A ring of 24 squares around 2/5 of a flux quantum

· · A B · · ·
C D E F G H ·
I J ○ ○ K L M
N O P Q R S ·
· T U V W X ·

A flux f = 2/5 threads the hole ○, and the lettered unit squares are field-free, with Neumann walls. Bound the lowest eigenvalue λ₁ of the continuum magnetic Laplacian.

Bounds, including those on the difference between two levels, are rounded outwards (lower ones down, upper ones up). Gaps and that difference come from the printed bounds.

For an upper bound, let ψ have constant modulus, and let its phase change only across the strips from the hole to the outside: AE, BF, IJ, PU and QV of length 2; KLM of length 3. They add like resistors, to Σ1/length = 17/6, so λ₁ ≤ (4π/5)²/(24×17/6) ≤ 0.0929.

From below, split ψ into its means on the squares and a remainder, which costs at least π². That gives 1/λ₁ ≤ 1/a + 1/π², where a is the lowest level of the squares' graph Laplacian, with the phase 4π/5 on OP and TU. Less 0.0346, that matrix has these Gaussian pivots:

square | neighbours | diagonal | pivot
A | B E | 1.9654 | 1.965
B | A F | 1.9654 | 1.457
C | D I | 1.9654 | 1.965
D | C E J | 2.9654 | 2.457
E | A D F | 2.9654 | 1.872
F | B E G | 2.9654 | 1.306
G | F H K | 2.9654 | 2.200
H | G L | 1.9654 | 1.511
I | C J N | 2.9654 | 2.304
J | D I O | 2.9654 | 1.639
K | G L R | 2.9654 | 2.354
L | H K M S | 3.9654 | 2.568
M | L | 0.9654 | 0.576
N | I O | 1.9654 | 1.328
O | J N P T | 3.9654 | 1.959
P | O Q U | 2.9654 | 2.455
Q | P R V | 2.9654 | 2.558
R | K Q S W | 3.9654 | 2.948
S | L R X | 2.9654 | 1.661
T | O U | 1.9654 | 1.324
U | P T V | 2.9654 | 1.322
V | Q U W | 2.9654 | 1.322
W | R V X | 2.9654 | 1.382
X | S W | 1.9654 | 0.0016

All 24 are positive, so a > 0.0346 and λ₁ ≥ 0.0344. On Crouzeix–Raviart triangles of diameter h:

h | edges | Liu's bound | linear Ritz | gap/Ritz | time
1 | 159 | 0.0375 | 0.0475 | 21% | 40 ms
1/2 | 606 | 0.0402 | 0.0443 | 9.3% | 60 ms
1/4 | 2364 | 0.0414 | 0.0431 | 3.9% | 90 ms
1/8 | 9336 | 0.04190 | 0.04254 | 1.5% | 0.4 s

Given Liu's bound on a higher level, Lehmann–Goerisch with quartic elements encloses two.

f | graph bound | given | λ₁ | λ₂ | strips' bound
1/10 | 0.00228 | λ₃ ≥ 0.322 | 0.002777 to 0.002779 | 0.2030 to 0.2031 | π²/1700 ≤ 0.00581
1/5 | 0.00912 | λ₃ ≥ 0.363 | 0.01103 to 0.01104 | 0.1686 to 0.1687 | π²/425 ≤ 0.0233
3/10 | 0.0201 | λ₃ ≥ 0.407 | 0.02450 to 0.02451 | 0.1337 to 0.1338 | 9π²/1700 ≤ 0.0523
2/5 | 0.0344 | λ₃ ≥ 0.447 | 0.04221 to 0.04222 | 0.1024 to 0.1025 | 4π²/425 ≤ 0.0929
9/20 | 0.0416 | λ₃ ≥ 0.462 | 0.05123 to 0.05124 | 0.09004 to 0.09005 | 81π²/6800 ≤ 0.118
1/2 | 0.0451 | λ₃ ≥ 0.468 | 0.05599 to 0.05600 | 0.08414 to 0.08415 | π²/68 ≤ 0.146

At f = 1/2 they avoid crossing by 0.0281 to 0.0282, and the lower quartic state has these probabilities, in percent and uncertified:

  ·   · 0.2 0.6   ·   ·   ·
1.5 0.7 0.1 1.0 3.4 5.1   ·
2.3 2.1   ○   ○ 5.2 6.0 6.6
3.3 4.0 5.4 6.4 6.7 7.0   ·
  · 5.1 5.9 6.7 7.2 7.5   ·